Four protons and six neutrons in the 0h11/2 shell with a Gaussian force: bounds on the lowest I = 21, T = 1 level

Four protons and six neutrons occupy one j = 11/2 orbit, a finite basis of 24 states. In MeV,
H = −2 n₀ − 1.5 n₁ − 1.5 n₂ − 1.33 n₃ − 0.92 n₄ − 1.12 n₅ − 0.56 n₆ − 1.04 n₇ − 0.36 n₈ − 1.21 n₉ − 0.25 n₁₀ − 2.74 n₁₁,
where n_J counts the pairs of angular momentum J = 0, …, 11 (isospin 1 for even J, 0 for odd). The pair energies come, scaled and rounded, from an attraction ∝ exp(−r²/μ²) that acts only in even partial waves, with μ = 1.5 in units of the oscillator length. Bound E, the lowest of the 191 levels with total spin I = 21 and isospin T = 1.

Bounds are rounded outwards (lower ones down, upper ones up), and the certificate's collected terms down. Gaps and percentages come from the printed numbers.

⟨H⟩ depends only on the mean n_J ≥ 0, so minimizing it under any conditions that every state obeys bounds E from below. There are 10·9/2 = 45 pairs, so E ≥ 45·(−2.74) = −123.3. Written as a sum over pairs, T² fixes Y = n₀ + n₂ + n₄ + n₆ + n₈ + n₁₀ at T(T + 1)/2 + 3·10·8/8 = 31. Likewise I² fixes X = 2 n₁ + 6 n₂ + 12 n₃ + 20 n₄ + 30 n₅ + 42 n₆ + 56 n₇ + 72 n₈ + 90 n₉ + 110 n₁₀ + 132 n₁₁ at I(I + 1) + 10·8·j(j + 1) = 462 + 2860 = 3322. These sum rules give −76.91, at n₀ = 88/5, n₁₀ = 67/5 and n₁₁ = 14.

The square of the rank-k multipole operator (k = 2, …, 11) can't be negative. Recoupled into pairs, it is G_k = 10 + 2 Σ R_k(J) n_J ≥ 0, with R_k(J) = −12(−1)^J{11/2 11/2 J; 11/2 11/2 k} (a 6j symbol). The isovector one (k ≥ 1) is G′_k = 30 + 2 (Σ_(J even) − 3 Σ_(J odd)) R_k(J) n_J ≥ 0. The SO(5) quasi-spin Casimir gives n₀ = [(10 − v)(20 − v)/4 + t(t + 1) − 2]/12 at seniority v and reduced isospin t. State counting allows (v, t) = (6, 2), (6, 1), (8, 2), (8, 1), (8, 0) and (10, 1), with n₀ = 3/2, 7/6, 5/6, 1/2, 1/3 and 0, so n₀ ≤ 3/2.

Of these 22 inequalities the minimum violates twelve. Each step imposes the violated one that raises the bound most. Only the closest runners-up are named, and bounds come from the unrounded minima.
1. G₁₁ = 10 − (1352078 n₀ − 1144066 n₁ + 817190 n₂ − 490314 n₃ + 245157 n₄ − 100947 n₅ + 33649 n₆ − 8855 n₇ + 1771 n₈ − 253 n₉ + 23 n₁₀ − n₁₁)/676039 is −25.2 there. Imposing G₁₁ ≥ 0 gives E ≥ −61.85, at n₂ ≈ 2.78, n₄ ≈ 18.29, n₁₀ ≈ 9.92 and n₁₁ = 14. In its place, G′₃ (which was −47) would give −62.20, G′₁ (which was −62) would give −62.85 and G₃ (which was −27) would give −68.63.
2. G′₁ = 30 − (286 n₀ − 834 n₁ + 262 n₂ − 714 n₃ + 206 n₄ − 498 n₅ + 118 n₆ − 186 n₇ − 2 n₈ + 222 n₉ − 154 n₁₀ + 726 n₁₁)/143 is −61.8 there. Imposing G′₁ ≥ 0 gives E ≥ −58.13, at n₀ ≈ 1.55, n₁ ≈ 4.25, n₂ ≈ 11.66, n₁₀ ≈ 17.79 and n₁₁ ≈ 9.75. In its place, G′₂ (which was −7.8) would give −59.56, G′₃ (which was −5.5) would give −61.23 and G₁₀ (which was −7.8) would give −61.40.
3. G₃ = 10 − (6006 n₀ + 4998 n₁ + 3198 n₂ + 1006 n₃ − 1058 n₄ − 2450 n₅ − 2730 n₆ − 1722 n₇ + 294 n₈ + 2358 n₉ + 2574 n₁₀ − 2178 n₁₁)/3003 is −20.8 there. Imposing G₃ ≥ 0 gives E ≥ −53.61, at n₀ ≈ 6.16, n₃ ≈ 4.61, n₆ ≈ 10.38, n₁₀ ≈ 14.46 and n₁₁ ≈ 9.39. In its place, G′₂ (which was −10) would give −55.86.
4. G′₂ = 30 + (10010 n₀ − 27510 n₁ + 7562 n₂ − 15990 n₃ + 2690 n₄ + 210 n₅ − 2590 n₆ + 13314 n₇ − 5110 n₈ + 12090 n₉ − 550 n₁₀ − 18150 n₁₁)/5005 is −13.4 there. Imposing G′₂ ≥ 0 gives E ≥ −52.60, at n₀ ≈ 4.59, n₃ ≈ 2.42, n₄ ≈ 7.83, n₅ ≈ 2.57, n₆ ≈ 2.56, n₁₀ ≈ 16.02 and n₁₁ ≈ 9.01. In its place, n₀ ≤ 3/2 would give −52.77.
5. G′₃ = 30 − (6006 n₀ − 14994 n₁ + 3198 n₂ − 3018 n₃ − 1058 n₄ + 7350 n₅ − 2730 n₆ + 5166 n₇ + 294 n₈ − 7074 n₉ + 2574 n₁₀ + 6534 n₁₁)/3003 is −11.3 there. Imposing G′₃ ≥ 0 gives E ≥ −51.67, at n₀ = 341/56, n₁ ≈ 2.03, n₅ ≈ 0.939, n₆ ≈ 10.49, n₇ ≈ 2.54, n₁₀ ≈ 14.42 and n₁₁ ≈ 8.49. In its place, n₀ ≤ 3/2 would give −52.26.
6. Imposing n₀ ≤ 3/2 gives E ≥ −51.06, at n₀ = 3/2, n₁ ≈ 2.14, n₂ ≈ 1.92, n₄ ≈ 11.32, n₅ ≈ 1.71, n₇ ≈ 1.32, n₁₀ ≈ 16.26 and n₁₁ ≈ 8.83. In its place, G₅ (which was −21) would give −51.30.
7. G′₄ = 30 + (6006 n₀ − 12978 n₁ + 1614 n₂ + 3174 n₃ − 2593 n₄ + 7035 n₅ − 525 n₆ − 4977 n₇ + 2373 n₈ − 999 n₉ − 2871 n₁₀ − 3267 n₁₁)/3003 is −8.3 there. Imposing G′₄ ≥ 0 gives E ≥ −51.04, at n₀ = 3/2, n₁ ≈ 1.16, n₂ ≈ 4.64, n₃ ≈ 1.93, n₄ ≈ 4.31, n₆ ≈ 5.11, n₇ ≈ 2.25, n₁₀ ≈ 15.44 and n₁₁ ≈ 8.67. In its place, G₄ (which was −5.6) would give −51.05.
8. G₅ = 10 − (14586 n₀ + 8466 n₁ − 102 n₂ − 5950 n₃ − 5695 n₄ − 307 n₅ + 4953 n₆ + 4269 n₇ − 2445 n₈ − 5625 n₉ + 4851 n₁₀ − 1089 n₁₁)/7293 is −3.10 there. Imposing G₅ ≥ 0 gives E ≥ −51.02, at n₀ = 3/2, n₁ ≈ 0.916, n₂ ≈ 3.92, n₃ ≈ 2.35, n₄ ≈ 6.16, n₆ ≈ 3.77, n₇ ≈ 1.94, n₉ ≈ 0.122, n₁₀ ≈ 15.65 and n₁₁ ≈ 8.68.
9. G₄ = 10 + (6006 n₀ + 4326 n₁ + 1614 n₂ − 1058 n₃ − 2593 n₄ − 2345 n₅ − 525 n₆ + 1659 n₇ + 2373 n₈ + 333 n₉ − 2871 n₁₀ + 1089 n₁₁)/3003 is −1.11 there. Imposing G₄ ≥ 0 gives E ≥ −50.89, at n₀ = 3/2, n₁ ≈ 1.01, n₂ ≈ 3.92, n₃ ≈ 2.16, n₄ ≈ 6.04, n₆ ≈ 3.61, n₇ ≈ 2.09, n₈ ≈ 0.551, n₉ ≈ 0.0886, n₁₀ ≈ 15.37 and n₁₁ ≈ 8.65.
Now all 22 hold, and G₁₁ is no longer tight. For a certificate, subtract the conditions with rounded multipliers, collect terms, and give all 45 pairs the lowest coefficient:
H ≥ H − 0.2355 G′₁ − 0.2937 G₃ − 0.152 G′₂ − 0.1275 G′₃ − 0.05705 (3/2 − n₀) − 0.00816 G′₄ − 0.1024 G₅ − 0.1139 G₄ − 1.242 (Y − 31) − 0.009381 (X − 3322)
≥ 48.7853 − 2.2149 n₀ − 2.2146 n₁ − 2.2150 n₂ − 2.2147 n₃ − 2.2151 n₄ − 2.0900 n₅ − 2.2151 n₆ − 2.2146 n₇ − 2.2151 n₈ − 2.2145 n₉ − 2.2150 n₁₀ − 2.2148 n₁₁
≥ 48.7853 − 45·2.2151 ≥ −50.90. The unrounded certificate, which isn't printed, proves the stronger −50.89.
Leaving out one group at a time, the linear program falls to −61.30 without the G′_k, to −54.95 without the odd-rank G_k, to −51.02 without the even-rank G_k and to −50.98 without seniority.

Trial states in this sector bound E from above. One of greatest G₂, with n_J ≈ 0.82, 0.64, 2.82, 1.19, 4.29, 1.47, 4.59, 1.65, 6.30, 2.67, 12.17, 6.37, gives E ≤ −44.30. The best I = 21, T = 1 vector in 1,039 determinants (0.1 s), with n_J ≈ 0.79, 0.65, 2.91, 1.12, 4.04, 1.43, 4.89, 1.67, 6.48, 2.64, 11.88, 6.48, gives E ≤ −44.46. The best vector's excess of 6.44 MeV over −50.90 comes from the certificate's terms (multiplier times value in the unrounded state), led by 0.2355·5.71 for G′₁ (21%), 0.1275·10.5 for G′₃ (21%), 0.152·7.94 for G′₂ (19%), 0.2937·3.67 for G₃ (17%) and 0.1139·5.54 for G₄ (10%).

For O of the form a†a†a† (T1) or a†a†a (T2), the three-body terms of O†O + OO† ≥ 0 cancel, which leaves 61 matrix conditions on the n_J, of size ≤ 12. Step 9 violates 29, above all T2 at rank 7/2 and isospin 1/2. That one implies 6 n₀ + 4 n₁ + 11 n₂ + 15 n₃ + 12 n₄ + 2 n₅ + 8 n₆ − 6 n₇ + 22 n₈ + 90 n₉ − 24 n₁₀ − 22 n₁₁ ≥ 0, where step 9 has −362, and this cut alone gives −49.18. With all 61, a minimum (uncertified) has n_J ≈ 1.43, 0.65, 3.07, 1.25, 4.23, 1.35, 4.37, 1.24, 5.43, 2.54, 12.47, 6.95.
conditions | E ≥ | gap | time
sum rules | −76.91 | 734% | <1 ms
linear program | −50.89 | 145% | 5 ms
+ T1 | −49.60 | 116% | 30 ms
+ T2 | −46.47 | 45% | 70 ms
Gaps to the upper bound are shares of the 4.42 MeV of binding below −40.04, the mean energy of all T = 1 states. So −46.47 ≤ E ≤ −44.46 MeV, with the lower bound from the T2 row, whose own certificate isn't printed.

Nearby spins have these numbers of levels, two lower bounds and upper bound.
I | levels | linear program | + T1, T2 | E ≤
17 | 423 | −52.25 | −47.78 | −45.69
18 | 371 | −51.99 | −47.48 | −45.73
19 | 296 | −51.67 | −47.16 | −45.14
20 | 251 | −51.30 | −46.83 | −45.17
21 | 191 | −50.89 | −46.47 | −44.46
22 | 157 | −50.48 | −46.10 | −44.54
23 | 113 | −50.05 | −45.72 | −43.67
24 | 90 | −49.58 | −45.31 | −43.84
A further trial vector, of unrestricted spin, puts the lowest T = 1 level at or below −49.23. Run on all 35 possible spins, listed or not, the linear program leaves I ≤ 24 for it, the least bound among the rest being −49.11 at I = 25. Adding T1 and T2 leaves I ≤ 10, the least bound among the rest being −49.21 at I = 11.